Lowest level of a polyomino of 18 squares with repulsive, free and hard walls

· A · · · · ·
· B C D E F G
H I J K L M ·
· N O P Q R ·

In the union of these 18 unit squares, a particle has the energy ∫|∇ψ|² + ∮αψ², so that ∂ψ/∂n + αψ = 0 on the boundary. Here α = ∞ (hard, ψ = 0) along the left of H and the top of A; α = 0 (free, or Neumann) along the top of H, the bottom of NOPQR and the top of CDEFG; and α = 5 on every other wall. Bound the lowest eigenvalue λ, in the continuum. Which shared edges matter most to the lower bound?

Bounds are rounded outwards (lower ones down, upper ones up). Gaps and losses come from the printed bounds.

Along a straight run of squares, the energy per unit probability is at least the lowest level of an interval with the same length and end coefficients.

direction | runs | length | α at the ends | level ≥
along x | A | 1 | 5, 5 | 5.218
along x | BCDEFG | 6 | 5, 5 | 0.241
along x | HIJKLM | 6 | 5, ∞ | 0.256
along x | NOPQR | 5 | 5, 5 | 0.338
along y | ABIN | 4 | 0, ∞ | 0.154
along y | CJO, DKP, ELQ, FMR | 3 | 0, 0 | 0
along y | G, H | 1 | 0, 5 | 1.726

No square's two runs are cheaper than C's, so slicing gives λ ≥ 0.241.

From above, try a piecewise bilinear ψ with these corner values:

 ·  0  0  ·  ·  ·  ·  ·
 ·  1  4 16 19 14  7  1
 0  3 11 17 19 14  3  0
 0  2 12 18 19 13  2  ·
 ·  2 12 19 19 13  2  ·

Summed over A to R, ∫|∇ψ|² = (60 + 328 + 618 + 40 + 150 + 526 + 168 + 40 + 490 + 222 + 16 + 184 + 732 + 600 + 256 + 4 + 216 + 726)/6 = 896 and ∫ψ² = (84 + 970 + 5484 + 11362 + 9876 + 3508 + 354 + 76 + 2008 + 7680 + 11998 + 9598 + 2670 + 2064 + 8500 + 12658 + 9324 + 2388)/36 = 5589/2. The integral of ψ² is 29 where α = 5. So λ ≤ 694/1863 ≤ 0.3726.

Hersch's method gives each shared edge its own number p, and adds p∫ψ² over that edge to the energy on one side and −p∫ψ² on the other, which changes nothing in total. Each square then separates into intervals with these Robin coefficients at their ends (α at walls), and λ is at least the lowest square's level. The table gives each interval's two coefficients and its ground state, with rounded constants and coordinates measured within the square, and adds up the exact levels, each rounded down.

square | x ends: ground state | y ends: ground state | level ≥
A | (5, 5): sin(2.28x + 0.43) | (−2.265, ∞): sinh(2.21(1−y)) | 5.218 − 4.890 = 0.328
B | (5, −1.002): sinh(0.664x + 0.13) | (−0.295, 2.265): sin(0.877(1−y) + 0.37) | −0.441 + 0.768 = 0.327
C | (1.002, −0.236): sin(0.648x + 0.57) | (−0.089, 0): cosh(0.303(1−y)) | 0.419 − 0.092 = 0.327
D | (0.236, 0.113): cos(0.579x − 0.39) | (−0.008, 0): cosh(0.0896(1−y)) | 0.335 − 0.009 = 0.326
E | (−0.113, 0.512): cos(0.548x + 0.20) | (0.028, 0): cos(0.167(1−y)) | 0.300 + 0.027 = 0.327
F | (−0.512, 1.328): sin(0.327(1−x) + 0.24) | (0.24, 0): cos(0.471(1−y)) | 0.106 + 0.221 = 0.327
G | (−1.328, 5): sinh(1.18(1−x) + 0.24) | (5, 0): cos(1.31(1−y)) | −1.398 + 1.726 = 0.328
H | (∞, −1.427): sinh(1.18x) | (5, 0): cos(1.31(1−y)) | −1.396 + 1.726 = 0.330
I | (1.427, −0.632): sinh(0.291x + 0.21) | (0.138, 0.295): cos(0.642y − 0.21) | −0.085 + 0.412 = 0.327
J | (0.632, −0.202): cos(0.514x − 0.89) | (−0.022, 0.089): cos(0.252y + 0.087) | 0.263 + 0.063 = 0.326
K | (0.202, 0.135): cos(0.572x − 0.34) | (−0.007, 0.008): cos(0.0307y + 0.22) | 0.326 + 0.0009 = 0.3269
L | (−0.135, 0.6): cos(0.576x + 0.23) | (0.025, −0.028): cosh(0.0609y + 0.44) | 0.331 − 0.004 = 0.327
M | (−0.6, 5): sin(0.745(1−x) + 0.15) | (0.038, −0.24): cosh(0.476y + 0.080) | 0.554 − 0.227 = 0.327
N | (5, −0.636): sin(0.688x + 0.14) | (0, −0.138): cosh(0.380y) | 0.473 − 0.145 = 0.328
O | (0.636, −0.172): cos(0.553x − 0.85) | (0, 0.022): cos(0.148y) | 0.306 + 0.021 = 0.327
P | (0.172, 0.158): cos(0.567x − 0.29) | (0, 0.007): cos(0.0836y) | 0.321 + 0.006 = 0.327
Q | (−0.158, 0.682): cos(0.594x + 0.26) | (0, −0.025): cosh(0.159y) | 0.353 − 0.026 = 0.327
R | (−0.682, 5): sin(0.606(1−x) + 0.12) | (0, −0.038): cosh(0.196y) | 0.366 − 0.039 = 0.327

Hence λ ≥ 0.326, set by D and J. Subdividing tightens this. Each row below uses the optimal p on its grid for the lower bound, and Rayleigh–Ritz with piecewise biquadratic functions for the upper one. Graded parts grow as 1:3:5:… from both ends.

parts per side | numbers p | functions | lower | upper | gap/upper | time
1 | 25 | 89 | 0.327 | 0.345 | 5.2% | 7 ms
2 equal | 122 | 323 | 0.3342 | 0.3421 | 2.3% | 20 ms
4 graded | 532 | 1223 | 0.3384 | 0.3407 | 0.68% | 40 ms
8 graded | 2216 | 4751 | 0.33978 | 0.34037 | 0.17% | 0.1 s
16 graded | 9040 | 18719 | 0.34017 | 0.34033 | 0.047% | 0.9 s

The undivided squares give 0.3279 with optimal p. Here one edge at a time is held at p = 0, a plain Neumann cut, and the others are re-optimized.

edge | size of its best p | λ ≥ | loss
B–C | 1.00 | 0.2729 | 0.0550
Q–R | 0.68 | 0.2830 | 0.0449
F–G | 1.33 | 0.2857 | 0.0422
N–O | 0.64 | 0.2877 | 0.0402
E–F | 0.51 | 0.2936 | 0.0343
L–M | 0.60 | 0.3012 | 0.0267
I–J | 0.63 | 0.3026 | 0.0253
H–I | 1.43 | 0.3041 | 0.0238
A–B | 2.27 | 0.3088 | 0.0191
C–D | 0.24 | 0.3148 | 0.0131
O–P | 0.17 | 0.3200 | 0.0079
P–Q | 0.16 | 0.3211 | 0.0068
J–K | 0.20 | 0.3215 | 0.0064
D–E | 0.11 | 0.3242 | 0.0037

No other edge costs more than the last row. The largest p, 2.27 at A–B, isn't the most needed: its two squares hold 1.2% of the best trial state, and those of B–C hold 7.7%.